Onsager's bound for 20 ions in an anisotropic harmonic trap

20 classical point ions move in three dimensions: 12 of kind A (charge q = 1) and 8 of kind B (charge q = 2). A pair at distance r has the energy qq′/r, and the trap gives each particle q(x² + y² + 16z²)/2. Enclose the lowest energy E₀.

Bounds are rounded outwards (lower ones down, upper ones up), and the balanced spring constants down. Gaps come from the printed bounds.

Onsager's idea is to smear each charge over a ball of radius a. By Newton's theorem that can only lower the repulsions, and it adds the self-energy 3q²/(5a). The result is a charged fluid, whose energy is convex in its density, so it can't lie below the fluid's equilibrium.

The fluid. A uniform ellipsoid with charge Q = 28 cancels the trap if its semi-axes have the product 3Q/18 = 14/3 and its depolarizing factors are 1/18, 1/18 and 8/9. The semi-axes X, Y, Z = 3.91464, 3.91464, 0.30453 balance spring constants of 0.99999, 0.99999, 15.99972, just below the true ones, which keeps the bound valid. Its energy is 0.9Q² R_F(X², Y², Z²) = 705.6 × 0.382529 ≈ 269.91, with Carlson's elliptic integral.

Smearing also raises a particle's trap energy by (9/5)qa². The two costs are least at a³ = (1/6)q, when the ball has the fluid's density, and then total 0.9q²/a. The table uses the unrounded a.
kind | a | cost each | cost in all
A | 0.5503 | 1.63541 | 19.62
B | 0.6934 | 5.1921 | 41.54
Subtracting 61.16 gives E₀ ≥ 208.75.

The best of 300 numerical descents gives 208.75 ≤ E₀ ≤ 217.90. Smearing adds 2.265 to each of its second moments Σqx², which the table compares with the fluid's.
axis | fluid's edge | farthest particle | fluid's moment | crystal's | smeared crystal's
x | 3.91 | 2.87 | 85.82 | 72.93 | 75.20
y | 3.91 | 2.97 | 85.82 | 72.33 | 74.60
z | 0.30 | 0.00 | 0.5193 | 0 | 2.265

No two balls overlap in it, so the whole gap is the smeared crystal's energy above the fluid's. Relative to the correlation energy, 52.01, by which the crystal undercuts the 269.91 of the fluid, the gap is 18%. Other shapes, each at its best size, do no better:
smearing | lower bound | gap
hollow spheres | 205.6 | 24%
Gaussian clouds | 206.6 | 22%
balls of one radius, 0.64 | 208.01 | 19%

By the virial theorem the trap holds a third of E₀, so in any ground state its energy is between 69.58 and 72.64.